Ground-state bootstrap of a star of quartic oscillators

On the whole of ℝ⁴, with ħ = 1, H = ½(p_x² + p_y² + p_z² + p_w²) + V and
  V = (x² + y² + z² + w²) + 0.25(x⁴ + y⁴ + z⁴ + w⁴) + 0.1(x − z)⁴ + 0.5[(x − w)⁴ + (x − y)⁴].
Bound the ground energy E₀ on both sides.

Bounds, including derived ones, are rounded outwards (lower ones down, upper ones up). Widths and growth factors come from the printed numbers, and keep two significant digits.

Expanded, V = 1.35x⁴ − 2x³y − 0.4x³z − 2x³w + 3x²y² + 0.6x²z² + 3x²w² − 2xy³ − 0.4xz³ − 2xw³ + 0.75y⁴ + 0.35z⁴ + 0.75w⁴ + x² + y² + z² + w². The ground state is invariant under (x, y, z, w) → (−x, −y, −z, −w) and (y, w) → (w, y). The partial derivatives of V are
  V_x = 5.4x³ − 6x²y − 1.2x²z − 6x²w + 6xy² + 1.2xz² + 6xw² − 2y³ − 0.4z³ − 2w³ + 2x
  V_y = −2x³ + 6x²y − 6xy² + 3y³ + 2y
  V_z = −0.4x³ + 1.2x²z − 1.2xz² + 1.4z³ + 2z
  V_w = −2x³ + 6x²w − 6xw² + 3w³ + 2w
Stationarity, ⟨[H, O]⟩ = 0, gives
  O = xp_x: ⟨p_x²⟩ = 5.4⟨x⁴⟩ − 6⟨x³y⟩ − 1.2⟨x³z⟩ − 6⟨x³w⟩ + 6⟨x²y²⟩ + 1.2⟨x²z²⟩ + 6⟨x²w²⟩ − 2⟨xy³⟩ − 0.4⟨xz³⟩ − 2⟨xw³⟩ + 2⟨x²⟩
  O = yp_y: ⟨p_y²⟩ = −2⟨x³y⟩ + 6⟨x²y²⟩ − 6⟨xy³⟩ + 3⟨y⁴⟩ + 2⟨y²⟩
  O = zp_z: ⟨p_z²⟩ = −0.4⟨x³z⟩ + 1.2⟨x²z²⟩ − 1.2⟨xz³⟩ + 1.4⟨z⁴⟩ + 2⟨z²⟩
  O = xp_y − yp_x: −2⟨x⁴⟩ + 0.6⟨x³y⟩ + 1.2⟨x²yz⟩ + 6⟨x²yw⟩ − 3⟨xy³⟩ − 1.2⟨xyz²⟩ − 6⟨xyw²⟩ + 2⟨y⁴⟩ + 0.4⟨yz³⟩ + 2⟨yw³⟩ = 0
  O = xp_z − zp_x: −0.4⟨x⁴⟩ − 4.2⟨x³z⟩ + 6⟨x²yz⟩ + 6⟨x²zw⟩ − 6⟨xy²z⟩ + 0.2⟨xz³⟩ − 6⟨xzw²⟩ + 2⟨y³z⟩ + 0.4⟨z⁴⟩ + 2⟨zw³⟩ = 0
  O = xp_w − wp_x: −2⟨x⁴⟩ + 0.6⟨x³w⟩ + 6⟨x²yw⟩ + 1.2⟨x²zw⟩ − 6⟨xy²w⟩ − 1.2⟨xz²w⟩ − 3⟨xw³⟩ + 2⟨y³w⟩ + 0.4⟨z³w⟩ + 2⟨w⁴⟩ = 0
So E₀ = ⟨ε⟩, with ε = 4.05x⁴ − 6x³y − 1.2x³z − 6x³w + 9x²y² + 1.8x²z² + 9x²w² − 6xy³ − 1.2xz³ − 6xw³ + 2.25y⁴ + 1.05z⁴ + 2.25w⁴ + 2x² + 2y² + 2z² + 2w².

Every state has ⟨O†O⟩ ≥ 0, and the ground state also has ⟨O†[H, O]⟩ ≥ 0, as O cannot lower its energy. For O = ∂_x + W, with a polynomial W, these are ⟨P⟩ ≥ 0 and ⟨N⟩ ≥ 0, where
  P = xV_x + W² − W_x, N = ½V_xx − 2WV_x + 0.5|∇W|², and likewise in the other variables.

From below:
  O = ∂_x + 2.1x − 0.2y − 0.1z − 0.2w: P₁ = 5.4x⁴ − 6x³y − 1.2x³z − 6x³w + 6x²y² + 1.2x²z² + 6x²w² − 2xy³ − 0.4xz³ − 2xw³ + 6.41x² − 0.84xy − 0.42xz − 0.84xw + 0.04y² + 0.04yz + 0.08yw + 0.01z² + 0.04zw + 0.04w² − 2.1
  O = ∂_y − 0.2x + 1.8y: P₂ = −2x³y + 6x²y² − 6xy³ + 3y⁴ + 0.04x² − 0.72xy + 5.24y² − 1.8
  O = ∂_z − 0.1x + 1.6z: P₃ = −0.4x³z + 1.2x²z² − 1.2xz³ + 1.4z⁴ + 0.01x² − 0.32xz + 4.56z² − 1.6
  O = ∂_w − 0.2x + 1.8w: P₄ = −2x³w + 6x²w² − 6xw³ + 3w⁴ + 0.04x² − 0.72xw + 5.24w² − 1.8
  ε − 0.5P₁ − 0.5P₂ − 0.5P₃ − 0.5P₄ = 1.35x⁴ − 2x³y − 0.4x³z − 2x³w + 3x²y² + 0.6x²z² + 3x²w² − 2xy³ − 0.4xz³ − 2xw³ + 0.75y⁴ + 0.35z⁴ + 0.75w⁴ − 1.25x² + 0.78xy + 0.37xz + 0.78xw − 0.64y² − 0.02yz − 0.04yw − 0.285z² − 0.02zw − 0.64w² + 3.65
This is 3.26 plus a sum of squares, whose exact Gram matrix has size 11.
Hence E₀ ≥ 3.26.

From above:
  O = ∂_x + 3.2x − 0.2y − 0.1z − 0.2w: N₅ = −34.56x⁴ + 40.56x³y + 8.76x³z + 40.56x³w − 40.8x²y² − 1.68x²yz − 4.8x²yw − 7.92x²z² − 1.68x²zw − 40.8x²w² + 15.2xy³ + 1.2xy²z + 2.4xy²w + 0.48xyz² + 2.4xyw² + 2.8xz³ + 0.48xz²w + 1.2xzw² + 15.2xw³ − 0.8y⁴ − 0.4y³z − 0.8y³w − 0.16yz³ − 0.8yw³ − 0.08z⁴ − 0.16z³w − 0.4zw³ − 0.8w⁴ − 4.7x² − 5.2xy − 0.8xz − 5.2xw + 3y² + 0.6z² + 3w² + 6.165
  O = ∂_y − 0.2x + 2.5y: N₆ = −0.8x⁴ + 12.4x³y − 32.4x²y² + 31.2xy³ − 15y⁴ + 3x² − 5.2xy − 5.5y² + 4.145
  O = ∂_z − 0.1x + 2z: N₇ = −0.08x⁴ + 1.84x³z − 5.04x²z² + 5.08xz³ − 5.6z⁴ + 0.6x² − 0.8xz − 5.9z² + 3.005
  O = ∂_w − 0.2x + 2.5w: N₈ = −0.8x⁴ + 12.4x³w − 32.4x²w² + 31.2xw³ − 15w⁴ + 3x² − 5.2xw − 5.5w² + 4.145
  −ε − 0.18N₅ − 0.23N₆ − 0.28N₇ − 0.23N₈ = 2.5612x⁴ − 4.1528x³y − 0.892x³z − 4.1528x³w + 5.796x²y² + 0.3024x²yz + 0.864x²yw + 1.0368x²z² + 0.3024x²zw + 5.796x²w² − 3.912xy³ − 0.216xy²z − 0.432xy²w − 0.0864xyz² − 0.432xyw² − 0.7264xz³ − 0.0864xz²w − 0.216xzw² − 3.912xw³ + 1.344y⁴ + 0.072y³z + 0.144y³w + 0.0288yz³ + 0.144yw³ + 0.5324z⁴ + 0.0288z³w + 0.072zw³ + 1.344w⁴ − 2.702x² + 2.132xy + 0.368xz + 2.132xw − 1.275y² − 0.456z² − 1.275w² − 3.8578
This is −4.68 plus a sum of squares, whose exact Gram matrix has size 11.
Hence E₀ ≤ 4.68.

Give weight 1 to x, y, z and w and weight 2 to each momentum. Both conditions, for all O up to a total weight, and stationarity, for products of two such O, form a semidefinite program in the moments. Its least and greatest ⟨H⟩ bound E₀, and its duals are checked exactly. The width between the bounds is relative to the zero-point energy, E₀ − min V ≈ 3.76.

constraints | free moments | lower | upper | width | seconds
⟨V⟩ with position moments only | 29 | 0 | none | — | 0.03
weight 2, without ⟨O†[H, O]⟩ ≥ 0 | 26 | 3.32 | none | — | 0.05
weight 2 (19 operators) | 26 | 3.32 | 4.46 | 0.30 | 0.08
weight 3 (55 operators) | 88 | 3.7580 | 3.791 | 0.0088 | 0.8
weight 4 (140 operators) | 228 | 3.7601563 | 3.76043 | 7.3×10⁻⁵ | 18

Trial states give E₀ ≤ 3.87 (Hartree product) and E₀ ≤ 3.7601642 (15 oscillator states a variable). The bootstrap's upper bound passes the first at weight 3.

With constraints left out at weight 3, each bound's distance from the opposite end of the best interval, [3.7601563, 3.7601642], grows by the factor in brackets:

restriction | lower | upper
no O above weight 2 mixes variables | 3.63 (×60) | 3.99 (×7.5)
no O above weight 2 mixes three variables | 3.7579 (×1.0) | 3.791 (×1.0)
⟨O†[H, O]⟩ ≥ 0 only to weight 2, stationarity kept | 3.32 (×200) | 4.46 (×23)
⟨O†O⟩ only to weight 2 | 3.32 (×200) | 4.46 (×23)
no O of weight 3 acts on x | 3.57 (×88) | 4.08 (×10)

The same constraints bound other means. The further columns are uncertified.

mean of | certified at weight 3 | a loose optimum at weight 2, without ⟨O†[H, O]⟩ ≥ 0 | Hartree product state
x² | [0.2040, 0.2080] | 0.24 | 0.18
y² | [0.2409, 0.2452] | 0.28 | 0.22
z² | [0.2742, 0.2772] | 0.31 | 0.27
xy | [0.0416, 0.0442] | 0.032 | 0 within 10⁻⁴
zw | [0.0039, 0.0056] | 0.0030 | 0 within 10⁻⁴
yw | [0.0117, 0.0157] | 0.0071 | 0 within 10⁻⁴
x⁴ | [0.1228, 0.1292] | 0.18 | 0.092
p_x² | [1.310, 1.330] | 1.08 | 1.40

The covariance of x and y is in [0.0416, 0.0442], so they are correlated. O = x + 0.99y + 0.85z + 0.99w − 0.01x³ − 0.01x²y − 0.01x²w has zero mean, ⟨O[H, O]⟩ ≤ 1.8296 and ⟨O²⟩ ≥ 1.1085, so E₁ − E₀ ≤ 1.651 (diagonalization gives 1.644). The harmonic approximation min V + ½Σω, with min V ≈ 0 and ω ≈ 1.41, 1.41, 1.41, 1.41, gives 2.82, which is provably too low.